Three-spin clusters in a Heisenberg magnet on an infinite two-leg ladder

Site i has spin sᵢ and spin vector Sᵢ (ħ = 1). H is the sum of h over all shifts of the site numbers by multiples of 2. Enclose the ground-state energy per cell, e₀, for
  (a) h = 4S₁·S₂ − S₁·S₃ − S₂·S₄, with all spins 1/2
  (b) h = 3S₁·S₂ + S₁·S₃ + S₂·S₄, with all spins 1/2

Bounds are rounded outwards (lower ones down, upper ones up). Percentages come from the rounded numbers as printed.

(a) Giving each term its own lowest eigenvalue, e₀ ≥ −7/2. On the doublets of three spins ½, the swaps 2Sᵢ·Sⱼ + ½ act as reflections in mirrors 60° apart. So a cluster with couplings u, v, w has the levels −(u + v + w)/4 ± R/2, with R² = u² + v² + w² − uv − uw − vw, and a quartet at (u + v + w)/4. Translates of a term count as the same term. Split h into these parts:
  2S₁·S₂ − S₁·S₃ has R² = 4 + 1 + 2 = 7, minimum −1/4 − √7/2
  2S₁·S₂ − S₂·S₄ has R² = 7, minimum −1/4 − √7/2
The shared terms add up: 2 + 2 = 4 for S₁·S₂. So e₀ ≥ −1/2 − √7 ≥ −3.1458.

For an upper bound, take the state, repeated every two sites, with
  the singlet S₁·S₂ = −3/4
A bond between separate factors of the state gives ⟨Sᵢᶻ⟩⟨Sⱼᶻ⟩. This gives ⟨h⟩ = 4·(−3/4) = −3.

Hence −3.1458 ≤ e₀ ≤ −3, a gap of 4.9% of the trial energy's depth below the spectrum's mean (at 0). A ring of 12 sites gives −3.082 (uncertified).

(b) Term by term, e₀ ≥ −15/4. Split h into these parts:
  (3/2)S₁·S₂ + S₁·S₃ has R² = 9/4 + 1 − 3/2 = 7/4, minimum −5/8 − √7/4
  (3/2)S₁·S₂ + S₂·S₄ has R² = 7/4, minimum −5/8 − √7/4
Here 3/2 + 3/2 = 3 for S₁·S₂. So e₀ ≥ −5/4 − √7/2 ≥ −2.5729.

For an upper bound, take the state, repeated every two sites, with
  the singlet S₁·S₂ = −3/4
This gives ⟨h⟩ = 3·(−3/4) = −9/4 = −2.25.

Hence −2.5729 ≤ e₀ ≤ −2.25, a gap of 14% of the trial energy's depth below the spectrum's mean (at 0). A ring of 12 sites gives −2.393.